The one-dimensional soft-Coulomb model of [He–H–He–H]²⁺

Four electrons on a continuous line repel by w(r) = 1/√(r² + 1), in atomic units. Fixed nuclei of charges 2, 1, 2 and 1 at x = −2.75, −1.25, 0.25 and 2.75 attract each with v(x) = −2/√((x + 2.75)² + 1) − 1/√((x + 1.25)² + 1) − 2/√((x − 0.25)² + 1) − 1/√((x − 2.75)² + 1). E is the lowest singlet, and E′ the lowest triplet. Nuclear repulsion is not included.

Bounds, including those on v and orbital energies, are rounded outwards (lower ones down, upper ones up). Gaps come from the printed numbers.

Cutting the line at ±11 with Neumann conditions can only lower E, and v ≥ −0.593 outside. With one, two, three or four electrons out there, their repulsion dropped and the rest bounded as below, the energy is at least −7.892 − 0.593 = −8.485, −5.992 − 2 × 0.593 = −7.178, −3.316 − 3 × 0.593 = −5.095 or −4 × 0.593 = −2.372. So a lower bound for |x| < 11 holds on the whole line, up to −8.485.

At the nuclei, v(−2.75) = −2 − 1/√3.25 − 2/√10 − 1/√31.25 = −3.366, v(−1.25) = −2/√3.25 − 1 − 2/√3.25 − 1/√17 = −3.461, v(0.25) = −2/√10 − 1/√3.25 − 2 − 1/√7.25 = −3.559 and v(2.75) = −2/√31.25 − 1/√17 − 2/√7.25 − 1 = −2.343. Inside the cuts, orbitals 1 to 6 have energies of at least −3.316, −2.869, −2.320, −1.911, −1.504, −1.175. Dropping w gives E ≥ −2 × 3.316 − 2 × 2.869 = −12.370.

A preliminary trial state gives E ≤ −9.29. Bazley's inequality w ≥ P[P(w + c)⁻¹P]⁻¹P − c holds for any projection P and shift c > 0. If P keeps the orbital products with energy under the cutoff −9.29 + 6c, all others stay at or above −9.29, and a finite matrix gives the bound. Projected singly, the pairs in the orbitals (1,1,2,2), even or odd under exchange, would trade means for harmonic means:
pair | number | ⟨w⟩ | 1/⟨1/(w + 0.1)⟩ − 0.1
(1,1) even | 1 | 0.690 | 0.618
(1,2) odd | 3 | 0.581 − 0.141 ≈ 0.440 | 0.401
(1,2) even | 1 | 0.581 + 0.141 ≈ 0.722 | 0.655
(2,2) even | 1 | 0.569 | 0.457
First order is about −12.370 + 0.690 + 3 × 0.440 + 0.722 + 0.569 ≈ −9.069. The cutoff −8.69 keeps 112 singlets and gives −9.304. The best trial state's main configurations in the first eight orbitals have these uncertified weights.
orbitals | energy | in that matrix's lowest state | in the best trial state
(1,1,2,2) | −2 × 3.316 − 2 × 2.869 = −12.370 | 0.7483 | 0.7438
(1,1,2,4) | −2 × 3.316 − 2.869 − 1.911 = −11.412 | 0.1227 | 0.1248
(1,2,2,3) | −3.316 − 2 × 2.869 − 2.320 = −11.374 | 0.0852 | 0.0852
(1,1,2,3) | −2 × 3.316 − 2.869 − 2.320 = −11.821 | 0.0230 | 0.0236
(1,1,3,3) | −2 × 3.316 − 2 × 2.320 = −11.272 | 0.0110 | 0.0114
(1,2,3,4) | −3.316 − 2.869 − 2.320 − 1.911 = −10.416 | 0.0019 | 0.0020
(1,1,2,6) | −2 × 3.316 − 2.869 − 1.175 = −10.676 | 0.0010 | 0.0010
all others | – | 0.0069 | 0.0082

Rayleigh–Ritz with walls at ±11 gives upper bounds, and gaps are relative to w's effect, 3.08.
c | cutoff | Neumann states | lower | upper | gap | time
0.1 | −8.69 | 112 | −9.304 | −9.292 | 0.39% | 70 ms
0.3 | −7.49 | 335 | −9.2976 | −9.2938 | 0.12% | 0.14 s
0.5 | −6.29 | 838 | −9.2958 | −9.2941 | 0.055% | 0.42 s
So −9.2958 ≤ E ≤ −9.2941. Removing electrons in turn (the least spin is lowest, by Lieb–Mattis) leaves [He–H–He–H]³⁺ in [−7.89151, −7.89114], costing 1.40259 to 1.40466, then [He–H–He–H]⁴⁺ in [−5.99147, −5.99146], costing 1.89967 to 1.90005, then [He–H–He–H]⁵⁺ in [−3.31531, −3.31530], costing 2.67615 to 2.67617.

The same method encloses the other state.
state | bound without w (inside the cuts) | main orbitals and weight | lower | upper | minus E
lowest triplet | −11.821 | (1,1,2,3), 66% | −9.0382 | −9.0366 | [0.2559, 0.2592]

Moving the four nuclei gives:
spacings | nuclear repulsion | that plus E | E′ − E
0.5, 0.5, 1.5 | 8.7055 | [−2.8244, −2.8212] | [0.4394, 0.4459]
1, 1, 2 | 4w(1) + 6w(2) + w(3) + 2w(4) = 6.3130 | [−4.0341, −4.0319] | [0.3225, 0.3301]
1.5, 1.5, 2.5 | 4.8267997 | [−4.4691, −4.4673] | [0.2559, 0.2592]
2, 2, 3 | 3.8704 | [−4.5921, −4.5889] | [0.2230, 0.2309]
3, 3, 4 | 2.7480 | [−4.5702, −4.5646] | [0.1936, 0.2041]
So along this path the total has a local minimum between (1.5, 1.5, 2.5) and (3, 3, 4).